Two-electron density-matrix bounds for tricarbon monoxide (CCCO) with C3–O at 2 Å, (12e, 11o)

The model geometry is linear, with these bond lengths in Å: C1–C2 1.28; C2–C3 1.30; C3–O 1.15. From there C3–O is set to 2 Å, the pieces moving rigidly. H is the Coulomb Hamiltonian of 12 electrons in the 11 natural orbitals of a ¹A₁ CASSCF/cc-pVDZ solution, with 7 inner orbitals (7 a₁) kept full. This finite model is defined by its integrals in double precision, and its lower bounds say nothing about the continuum.

Orbitals (C2v labels; main atomic weights):
1 (a₁): σ on C1; C1 2s 66%, C1 2p 33%
2 (b₁), 3 (b₂): π(C–C); C2 2p 49%, C3 2p 32%
4 (b₁), 5 (b₂): π on O; O 2p 86%
6 (a₁): σ(C3–O); O 2p 41%, C3 2p 32%
7 (b₁), 8 (b₂): π*(C3–O); C3 2p 50%, C1 2p 36%
9 (a₁): σ*(C3–O); O 2p 58%, C3 2s 20%
10 (b₁), 11 (b₂): π*(C–C); C2 2p 44%, C1 2p 41%

The determinant Φ with occupations |22222200000⟩ lies at −187.9560 hartree. E is H's lowest singlet eigenvalue, in millihartree (mEh) from there, and −E will be called the correlation energy. How closely does each positivity condition bound E, and what does it forbid?

Energy bounds are rounded outwards (lower ones down, upper ones up). The gaps and percentages that follow come from the printed numbers, and are rounded down where marked ≥.

⟨H⟩ is linear in the one- and two-electron density matrices (the moments), so its minimum under conditions that every state obeys is a lower bound, here certified in interval arithmetic. The minimizing moments are called the optimum. With annihilators a, occupations n = a†a and their total N, ⟨B†B⟩ ≥ 0 for any linear combination B of monomials aa (D), a†a† (Q) or a†a (G). For aaa (T1) or a†aa (T2), the three-electron terms cancel in ⟨B†B + BB†⟩ ≥ 0. The moments are spin-invariant, and obey the sum rules ⟨X(N − 12)⟩ = ⟨XS_z⟩ = 0 for X = 1 or a†a. So the 12 electrons form 21 singlet and 45 triplet pairs, and the 10 holes 15 and 30. The 1,081 distinct moments fill blocks of these sizes.
operators | A₁ | A₂ | B₁ | B₂
D, Q, spin 0 | 26 | 16 | 12 | 12
D, Q, spin 1 | 15 | 16 | 12 | 12
G, spin 0 | 41 | 32 | 24 | 24
G, spin 1 | 41 | 32 | 24 | 24
T1, spin 1/2 | 104 | 96 | 120 | 120
T1, spin 3/2 | 37 | 48 | 40 | 40
T2, spin 1/2 | 315 | 288 | 364 | 364
T2, spin 3/2 | 141 | 144 | 160 | 160

H couples Φ by V = 154 mEh to a function with occupations |22211211000⟩ that lies Δ = 884 above it, so those two alone reach about Δ/2 − √(V² + Δ²/4) = −26. Full CI (15,512 ¹A₁ functions) gives a state Ψ with the leading weights |22222200000⟩ 0.632, |22211211000⟩ 0.044, |22212110100⟩ 0.027, |22221101100⟩ 0.027, |22222000200⟩ 0.025, |21122211000⟩ 0.012 and occupations 1.954, 1.900, 1.900, 1.801, 1.801, 1.772, 0.266, 0.266, 0.243, 0.048, 0.048. Another singlet lies only about 48 mEh higher, so an optimum may resemble a mixture of states more than Ψ. Ψ proves E ≤ −298.87 and is numerically exact, so a lower bound's gap to that is its own slack. Among cheaper upper bounds, CISD (144 functions) gives −219, CISDT (904 functions) gives −251 and CISDTQ (3,482 functions) gives −285.2.

In the ladder, Pauli caps each spin orbital at one electron. An eigenvalue is the least value of a condition's mean square over B with coefficients of norm 1, and the last column has those below −10⁻⁵ of the next two conditions, at each optimum.
conditions | E ≥ | gap | gap over −E | seconds | eigenvalues
D | −12373 | 12074.13 | 4040% | 1.0 | Q −5.0, G −30
D+Pauli | −11759 | 11460.13 | 3834% | 1.2 | Q −1.0, G −10
DQ | −4677 | 4378.13 | 1465% | 1.5 | G −4.0, T1 −0.50
DG | −433.6 | 134.73 | 45% | 1.5 | Q −0.30, T1 −0.29
DQG | −376.9 | 78.03 | 26% | 1.7 | T1 −0.038, T2 −0.062
DQG+T1 | −347.3 | 48.43 | 16% | 4.8 | T2 −0.034
DQG+T2 | −311.80 | 12.93 | 4.3% | 42 | T1 −0.0027
DQG+T1+T2 | −311.70 | 12.83 | 4.3% | 46 | –

D alone lets orbital 1 [σ on C1] hold 5.99 electrons, and Pauli closes 5.1% of the D gap.

The D+Pauli optimum violates Q, for example on orbital 1 [σ on C1]. For B = a†₁↑a†₁↓, B†B = (1−n₁↑)(1−n₁↓) = 1 − n₁↑ − n₁↓ + n₁↑n₁↓ has the mean 0.022 in Ψ, but −0.997 in that optimum. In all, Q closes 62% of the D+Pauli gap. Imposing this inequality alone gives E ≥ −11414, or 4.9% of the gain from Q.

The DQ optimum violates G, for example on orbitals 4, 5 [π on O] and 10, 11 [π*(C–C)]. Take B₁ = a†₄↑a₁₀↑ and B₂ = a†₅↓a₁₁↓.
rounded mean of | Ψ | DQ
B₁†B₁ = (1−n₄↑)n₁₀↑ = n₁₀↑ − n₄↑n₁₀↑ | 0.008 | −0.023
B₂†B₂ = (1−n₅↓)n₁₁↓ = n₁₁↓ − n₅↓n₁₁↓ | 0.008 | −0.023
B₁†B₂ = a†₁₀↑a₄↑a†₅↓a₁₁↓ = −a†₅↓a†₁₀↑a₁₁↓a₄↑ | −0.004 | 1.204
The last column's −0.023 for B₁ is already impossible, and the cross term makes it worse. For B = B₁ − B₂, ⟨B†B⟩ = −0.023 − 0.023 − 2×1.204 = −2.454, against 0.024 in Ψ. In all, G closes 98% of the DQ gap. Imposing this 2×2 block alone gains next to nothing. All of G on these 4 orbitals gives E ≥ −4660, or 0.4% of the gain from G.

The DG optimum violates Q, for example on orbitals 4, 5 [π on O]. Take B₁ = a†₄↑a†₄↓ and B₂ = a†₅↑a†₅↓.
rounded mean of | Ψ | DG
B₁†B₁ = (1−n₄↑)(1−n₄↓) = 1 − n₄↑ − n₄↓ + n₄↑n₄↓ | 0.028 | −0.049
B₂†B₂ = (1−n₅↑)(1−n₅↓) = 1 − n₅↑ − n₅↓ + n₅↑n₅↓ | 0.028 | −0.049
B₁†B₂ = a₄↓a₄↑a†₅↑a†₅↓ = a†₅↑a†₅↓a₄↓a₄↑ | 0.004 | −0.141
The last column's −0.049 for B₁ is already impossible, and the cross term makes it worse. For B = B₁ + B₂, ⟨B†B⟩ = −0.049 − 0.049 − 2×0.141 = −0.380, against 0.064 in Ψ. In all, Q closes 42% of the DG gap. Imposing this 2×2 block alone gives E ≥ −431.6, or 3.5% of the gain from Q. All of Q on these 2 orbitals gives E ≥ −431.4, or 3.9% of that gain.

The DQG optimum violates T1, for example on orbitals 2 [π(C–C)], 7 [π*(C3–O)] and 10 [π*(C–C)]. For B = a₁₀↑a₇↑a₂↑ (braces are anticommutators), {B†, B} = n₂↑n₇↑n₁₀↑ + (1−n₂↑)(1−n₇↑)(1−n₁₀↑) = 1 − n₂↑ − n₇↑ − n₁₀↑ + n₂↑n₇↑ + n₂↑n₁₀↑ + n₇↑n₁₀↑ has the mean 0.004 in Ψ, but −0.012 in that optimum. In all, T1 closes 38% of the DQG gap. Imposing this inequality alone gives E ≥ −376.5, or 1.4% of the gain from T1. All of T1 on these 3 orbitals gives E ≥ −376.4, or 1.7% of that gain.

The DQG optimum violates T2, for example on orbitals 1 [σ on C1] and 9 [σ*(C3–O)]. For B = a†₁↓a₉↑a₁↑, {B†, B} = n₁↑(1−n₁↓)n₉↑ + (1−n₁↑)n₁↓(1−n₉↑) = n₁↓ − n₁↑n₁↓ + n₁↑n₉↑ − n₁↓n₉↑ has the rounded mean 0.000 in Ψ, but −0.008 in that optimum. In all, T2 closes 83% of the DQG gap. Imposing this inequality alone gains next to nothing. All of T2 on these 2 orbitals gains next to nothing.

The DQG+T1 optimum violates T2, for example on orbitals 1 [σ on C1], 6 [σ(C3–O)] and 9 [σ*(C3–O)]. For B = a†₁↑a₉↑a₆↑, {B†, B} = (1−n₁↑)n₆↑n₉↑ + n₁↑(1−n₆↑)(1−n₉↑) = n₁↑ − n₁↑n₆↑ − n₁↑n₉↑ + n₆↑n₉↑ has the mean 0.018 in Ψ, but −0.004 in that optimum. In all, T2 closes 74% of the DQG+T1 gap. Imposing this inequality alone gains next to nothing. All of T2 on these 3 orbitals gains next to nothing.

The optima's moments, here and above, are uncertified. In this selection, n with no arrow counts both spins, and S is an orbital's spin.
rounded mean of | Ψ | DQG+T1+T2 | DQG+T1 | DQG | DQ
n₁ | 1.954 | 1.943 | 1.913 | 1.882 | 1.002
n₂, n₃ | 1.900 | 1.884 | 1.867 | 1.876 | 1.000
n₄, n₅ | 1.801 | 1.765 | 1.745 | 1.750 | 1.000
n₆ | 1.772 | 1.764 | 1.779 | 1.772 | 1.997
n₇, n₈ | 0.266 | 0.292 | 0.324 | 0.304 | 1.000
n₉ | 0.243 | 0.304 | 0.324 | 0.330 | 1.001
n₁₀, n₁₁ | 0.048 | 0.054 | 0.056 | 0.078 | 1.000
a†₉↑a†₉↓a₆↓a₆↑ | −0.199 | −0.203 | −0.227 | −0.222 | 0.000
a†₇↑a†₇↓a₂↓a₂↑ | −0.093 | −0.096 | −0.116 | −0.132 | 0.000
a†₇↑a†₇↓a₄↓a₄↑ | −0.088 | −0.090 | −0.102 | −0.108 | 0.000
S₄·S₇ | −0.076 | −0.085 | −0.077 | −0.078 | 0.030
S₆·S₉ | −0.033 | −0.022 | −0.024 | −0.035 | 0.000

So −311.70 ≤ E ≤ −298.87. CISD provably holds at least 219/376.9 ≥ 58.1% of the correlation energy by DQG, and 219/311.70 ≥ 70.2% by DQG+T1+T2.